A one-dimensional cluster A₃B₂ with contact forces

The real line holds three bosons A of mass 1 and two bosons B of mass 1. H = Σpᵢ²/2mᵢ + Σgᵢⱼδ(xᵢ − xⱼ) over ten pairs (ħ = 1), where g(AA) = 1, g(AB) = −2 and g(BB) = −1. Is A₃B₂ stable, and where is the bottom E of its spectrum?

Decimal bounds, including those on the margin of stability, are rounded outwards (lower ones down, upper ones up). Percentages come from the printed bounds.

A pair of reduced mass μ has the cusp exp(−κ|x|), with κ = −μg: κ(AA) = −1 × 1/2 = −1/2, κ(AB) = 2 × 1/2 = 1 and κ(BB) = 1 × 1/2 = 1/2. So AB is bound at −½ × 1 × 2 = −1 and B₂ is bound at −½ × 1/2 × 1 = −1/4.

Hall–Post: the internal kinetic energy is the sum of the pairs' relative ones with weights (mᵢ + mⱼ)/5, and each weight divides that pair's energy. Dropping the AA repulsion leaves E ≥ −6 × 1/(2/5) − (1/4)/(2/5) = −125/8 = −15.6250.

Barta: E is at least the least Hψ/ψ of any positive ψ. The product ψ of the ten cusps cancels every δ, and decays in each gap at the rate a = Σκ of the pairs spanning it. With vᵢ = −∂ᵢ ln ψ/mᵢ, the six orderings up to reflection have
ordering | a | v | Hψ/ψ = −Σ½mv² | probability, rounded to sum to 1
AAABB | 1, 3, 6, 7/2 | −1, −2, −3, 5/2, 7/2 | −1/2 − 2 − 9/2 − 25/8 − 49/8 = −65/4 | 0.0497
AABAB | 1, 3, 5/2, 7/2 | −1, −2, 1/2, −1, 7/2 | −1/2 − 2 − 1/8 − 1/2 − 49/8 = −37/4 | 0.1192
AABBA | 1, 3, 5/2, 1 | −1, −2, 1/2, 3/2, 1 | −1/2 − 2 − 1/8 − 9/8 − 1/2 = −17/4 | 0.4173
ABAAB | 1, 5/2, 5/2, 7/2 | −1, −3/2, 0, −1, 7/2 | −1/2 − 9/8 − 1/2 − 49/8 = −33/4 | 0.1431
ABABA | 1, 5/2, 5/2, 1 | −1, −3/2, 0, 3/2, 1 | −1/2 − 9/8 − 9/8 − 1/2 = −13/4 | 0.2503
BAAAB | 7/2, 5/2, 5/2, 7/2 | −7/2, 1, 0, −1, 7/2 | −49/8 − 1/2 − 1/2 − 49/8 = −53/4 | 0.0204
The least value, in AAABB, proves E ≥ −65/4 = −16.2500. The probabilities go as 1/Πa, halved for ABABA and BAAAB with no separate mirror image, and averaging with their unrounded values gives E ≤ −83819/14092 ≤ −5.9479.

The v need not be a gradient. Squaring ∂ᵢ + mᵢvᵢ proves E ≥ −max Σ½mv² whenever the separation speeds of two neighbours, before and after their exchange, add up to at least −2g: −2 for AA, 4 for AB and 2 for BB. The optimum rounds to this, with v reversed and negated in mirror images.
ordering | v | Σ½mv²
AAABB | −0.26, −1.26, −2.26, 1.4, 2.4 | 7.2414
AABAB | −1.07, −2.07, −0.11, 0.23, 3 | 7.2474
AABBA | −1.35, −2.35, 0.16, 1.16, 2.39 | 7.21415
ABAAB | −1.87, −1.37, 0.67, −0.33, 2.91 | 7.19985
ABABA | −2.25, −1.49, 0, 1.49, 2.25 | 7.2826
BAAAB | −2.5, 1, 0, −1, 2.5 | 7.25
In AABBA, for instance, AA has 2 × (−1) = −2, AB has 2.51 + 1.49 = 4 with ABABA, BB has 2 × 1 = 2 and BA has 1.23 + 2.77 = 4 with AABAB. Hence E ≥ −7.2826.

For an upper bound, let the rate in a gap depend freely on the two groups that it separates: a = 1.6 for A–A₂B₂, 3.1 for B–A₃B, 3.4 for A₂–AB₂, 3 for AB–A₂B and 5.2 for B₂–A₃.
ordering | probability, rounded to sum to 1 | v | Σ½mv² | contacts Σga
AAABB | 0.0956 | −1.6, −1.8, −1.8, 2.1, 3.1 | 11.53 | 1.6 + 3.4 − 10.4 − 3.1 = −8.5
AABAB | 0.1656 | −1.6, −1.8, 0.4, −0.1, 3.1 | 7.790 | 1.6 − 6.8 − 6 − 6.2 = −17.4
AABBA | 0.3209 | −1.6, −1.8, 0.4, 1.4, 1.6 | 5.240 | 1.6 − 6.8 − 3 − 3.2 = −11.4
ABAAB | 0.1877 | −1.6, −1.4, 0, −0.1, 3.1 | 7.070 | −3.2 − 6 + 3 − 6.2 = −12.4
ABABA | 0.1818 | −1.6, −1.4, 0, 1.4, 1.6 | 4.520 | −3.2 − 6 − 6 − 3.2 = −18.4
BAAAB | 0.0484 | −3.1, 0.1, 0, −0.1, 3.1 | 9.620 | −6.2 + 3 + 3 − 6.2 = −6.4
The unrounded entries give E ≤ −6.6468, and sums of 3, 8 and 24 such functions, with identical particles told apart and then symmetrized, give −6.7709, −6.8000 and −6.8397 (5.2 s).

Against E ≤ −6.8397, relative gaps are 128% for Hall–Post, 138% for Barta and 5.8% for the unrounded v, whose bound is −7.2336 (10 ms). Dropping the AA repulsion lowers that to −9.458. Uncertified, the optimum's multipliers (and the trial state) give probability 0.248 (0.287) to AABBA, 0.190 (0.191) to ABAAB and 0.198 (0.189) to AABAB, the trial state's three likeliest orderings, while ⟨δ⟩ is 0.52 (0.66) for AA, 1.23 (1.20) for AB and 1.29 (1.26) for BB.

The same bound on the fragments gives thresholds of at least −5.2593 for A + A₂B₂, at least −2.8728 for A₂ + AB₂, at least −2.8019 for AB + A₂B, at least −2.4221 for B + A₃B and −1/4 for B₂ + A₃. So A₃B₂ is stable, by at least 1.5804, or about 23% of |E|.